Choosing moments to bound the energy of benzo[c]phenanthrene in the Hubbard model

The molecule is C₁₈H₁₂, with the SMILES c1ccc2c(c1)ccc1ccc3ccccc3c12. Its 18 carbons, numbered in that order, have one π orbital each, and the 21 bonds are 1–2–3–4–5–6, 7–8–…–18, 1–6, 4–18, 5–7, 9–18 and 12–17. The Hamiltonian is H = −t Σ hᵢⱼ + U Σ nᵢ↑nᵢ↓, where hᵢⱼ = Σσ (c†ᵢσ cⱼσ + h.c.) hops along a bond. Here t = 1 and U = 2, so energies are in units of t.

E₀ is the lowest energy of this finite lattice model with 18 π electrons. Which of 11 families of constraints raise a lower bound on it most cheaply?

Bounds are rounded outwards (lower ones down, upper ones up), and in the table of candidates, shares between 1.5% and 2% are rounded down. Unless stated otherwise, gaps and percentages come from the printed numbers.

The Hückel levels are ±2.507, ±2.136, ±1.769, ±1.414 (twice), ±1.123, ±1, ±0.662 and ±0.568, so 18 free electrons close a shell below a gap of 1.136, at a total of −25.19. With the interaction, the best determinant found gives E₀ ≤ −16.187, and a matrix-product state of bond dimension 200 gives E₀ ≤ −17.339. Their difference, 1.152, serves as the correlation energy.

A ground state makes the matrix ⟨A†B⟩ positive semidefinite for A, B in any list of operators, and has ⟨A†(Σnᵢ − 18)⟩ = 0, so the least ⟨H⟩ under these conditions is a lower bound. The first list has 1, cᵢσ, nᵢ, nᵢ↑nᵢ↓, cᵢ↑cᵢ↓, the spins Sᵢ and their adjoints. Averaging over spin rotations, particle–hole conjugation and the twofold symmetry of H leaves 375 unknown moments, and the bound is −25.188, which up to rounding is no better than dropping the interaction. No state has the optimal moments found. They make atom 1 empty, single and double with probabilities p₀ = 0.000, p₁ = 1.000 and p₂ = 0.000, for which Cauchy–Schwarz limits √(⟨h₁₂⟩² + ⟨h₁₆⟩²) to √(8p₁)(√p₀ + √p₂) = 0.00, yet they have √(1.232² + 1.423²) = 1.88.

At atom 4 the equations of motion are
  [c₄↑, H] = −c₃↑ − c₅↑ − c₁₈↑ + 2n₄↓c₄↑,
  [n₄↓c₄↑, H] = 2n₄↓c₄↑ − (n₄↓c₃↑ − S⁻₄c₃↓ + c†₃↓c₄↑c₄↓) − (n₄↓c₅↑ − S⁻₄c₅↓ + c†₅↓c₄↑c₄↓) − (n₄↓c₁₈↑ − S⁻₄c₁₈↓ + c†₁₈↓c₄↑c₄↓).
They suggest some of these 11 candidates, each taken together with adjoints, spin-rotated images and i ↔ j:
- Hubbard operators: nᵢ↓cᵢ↑ on the 18 atoms
- spin-flip hops: c†ᵢ↑cⱼ↓ on the 21 bonds
- triplet pairs: cᵢ↑cⱼ↑ on the 21 bonds
- spin-dressed electrons: Sᶻᵢcⱼ↑ + S⁻ᵢcⱼ↓ on the 21 bonds
- charge-dressed electrons: nᵢcⱼ↑ on the 21 bonds
- pair-dressed holes: c†ⱼ↓cᵢ↑cᵢ↓ on the 21 bonds
- spin twists: Sᵢ×Sⱼ on the 21 bonds
- distant spin dressings: Sᶻᵢcₖ↑ + S⁻ᵢcₖ↓ on the 30 pairs i, k two bonds apart
- two-site density matrices: ρ ⪰ 0 on the 21 bonds
- three-site density matrices: ρ ⪰ 0 on the 30 connected triples
- stationarity conditions: ⟨[H, A†B]⟩ = 0, true of any eigenstate, for A and B of the form cᵢ↑ or nᵢ↓cᵢ↑

Each round tries every candidate left. The table gives the share of the remaining gap that it closes, and in brackets the moments that it adds. Of those that close at least 2% and a third of the round's largest share, the best per added moment is kept. A row ends when its family is kept, and too large means over 3500 moments. We stop after five rounds. Figures for sets whose bounds aren't printed use unrounded values.

candidate | round 1 | round 2 | round 3 | round 4 | round 5
Hubbard operators | 91% (113)
spin-flip hops | 0.4% (220) | 0% (220) | 1% (220) | 1.5% (220) | 3% (188)
triplet pairs | 0% (110) | 0% (110) | 0% (110) | 0% (110) | 0% (94)
spin-dressed electrons | 0% (375) | 53% (532)
charge-dressed electrons | 55% (375) | 22% (532) | 3% (892) | too large | too large
pair-dressed holes | 43% (350) | 8% (518) | 1% (908) | too large | too large
spin twists | 0% (110) | 0% (110) | 1% (110) | 1% (110) | 1.8% (94)
distant spin dressings | 0% (652) | 23% (892) | 30% (1462)
two-site density matrices | 28% (11) | 0% (0) | 0% (0) | 0% (0) | 0% (0)
three-site density matrices | 64% (561) | 11% (520) | 6% (444) | 2% (414)
stationarity conditions | 0% (146) | 0% (108) | 0.3% (108) | 0.1% (108) | 3% (92)

round | added | moments | largest block | seconds for the kept set | E₀ ≥ | gap/correlation energy
1 | Hubbard operators | 488 | 20 | 0.2 | −18.045 | 61%
2 | spin-dressed electrons | 1020 | 42 | 1.1 | −17.668 | 29%
3 | distant spin dressings | 2482 | 72 | 9.6 | −17.569 | 20%
4 | three-site density matrices | 2896 | 72 | 21 | −17.564 | 20%
5 | stationarity conditions | 2988 | 72 | 24 | −17.558 | 19%

The spin-dressed electrons work together with the Hubbard operators: they raise the bound by under 0.001 in round 1, but by 0.377 in round 2. Once the Hubbard operators are in, the gain from three-site density matrices falls from 5.002 to 0.077. Leaving one family out of the final set multiplies its gap by 4.3 (Hubbard operators), 1.93 (spin-dressed electrons), 1.37 (distant spin dressings), 1.05 (three-site density matrices) and 1.03 (stationarity conditions).

Here are some uncertified moments of the optima found, beside the symmetry-averaged trial state's. Spin correlations are left out where the energy needn't fix them yet.

moment | round 1 | round 2 | round 5 | trial state
⟨n₁↑n₁↓⟩ | 0.153 | 0.168 | 0.167 | 0.181
⟨n₂↑n₂↓⟩ | 0.153 | 0.168 | 0.167 | 0.181
⟨n₃↑n₃↓⟩ | 0.147 | 0.164 | 0.165 | 0.180
⟨n₄↑n₄↓⟩ | 0.164 | 0.182 | 0.184 | 0.197
⟨n₅↑n₅↓⟩ | 0.167 | 0.184 | 0.184 | 0.198
⟨n₆↑n₆↓⟩ | 0.145 | 0.163 | 0.165 | 0.179
⟨n₇↑n₇↓⟩ | 0.145 | 0.162 | 0.163 | 0.178
⟨h₁₂⟩ | 1.180 | 1.173 | 1.154 | 1.163
⟨h₁₆⟩ | 1.294 | 1.321 | 1.323 | 1.352
⟨h₂₃⟩ | 1.287 | 1.316 | 1.318 | 1.348
⟨h₃₄⟩ | 1.096 | 1.099 | 1.092 | 1.094
⟨h₄₅⟩ | 0.994 | 1.019 | 1.022 | 1.057
⟨h₄,₁₈⟩ | 0.947 | 0.946 | 0.946 | 0.933
⟨h₅₆⟩ | 1.077 | 1.084 | 1.078 | 1.081
⟨S₁·S₂⟩ | – | −0.238 | −0.219 | −0.202
⟨S₁·S₆⟩ | – | −0.296 | −0.285 | −0.277
⟨S₂·S₃⟩ | – | −0.294 | −0.283 | −0.275
⟨S₃·S₄⟩ | – | −0.206 | −0.191 | −0.173
⟨S₄·S₅⟩ | – | −0.173 | −0.151 | −0.155
⟨S₄·S₁₈⟩ | – | −0.158 | −0.137 | −0.119

With the multipliers checked in interval arithmetic, the families kept give −17.558 ≤ E₀ ≤ −17.339. For other values of U, here is the bracket with the first list and Hubbard operators, and the share of it that one more family closes.

U | 1 | 4 | 8 | 16
E₀ ≤ | −20.969 | −11.878 | −6.655 | −3.449
E₀ ≥ | −21.178 | −13.643 | −8.837 | −4.974
spin-flip hops | 0% | 0% | 0% | 0%
triplet pairs | 0% | 0% | 0% | 0%
spin-dressed electrons | 50% | 50% | 50% | 53%
charge-dressed electrons | 23% | 20% | 19% | 16%
pair-dressed holes | 9% | 6% | 4% | 2%
spin twists | 0% | 0% | 0% | 0%
distant spin dressings | 25% | 20% | 16% | 10%
two-site density matrices | 0% | 0% | 0% | 0%
three-site density matrices | 8% | 15% | 24% | 34%
stationarity conditions | 0% | 0% | 0% | 0%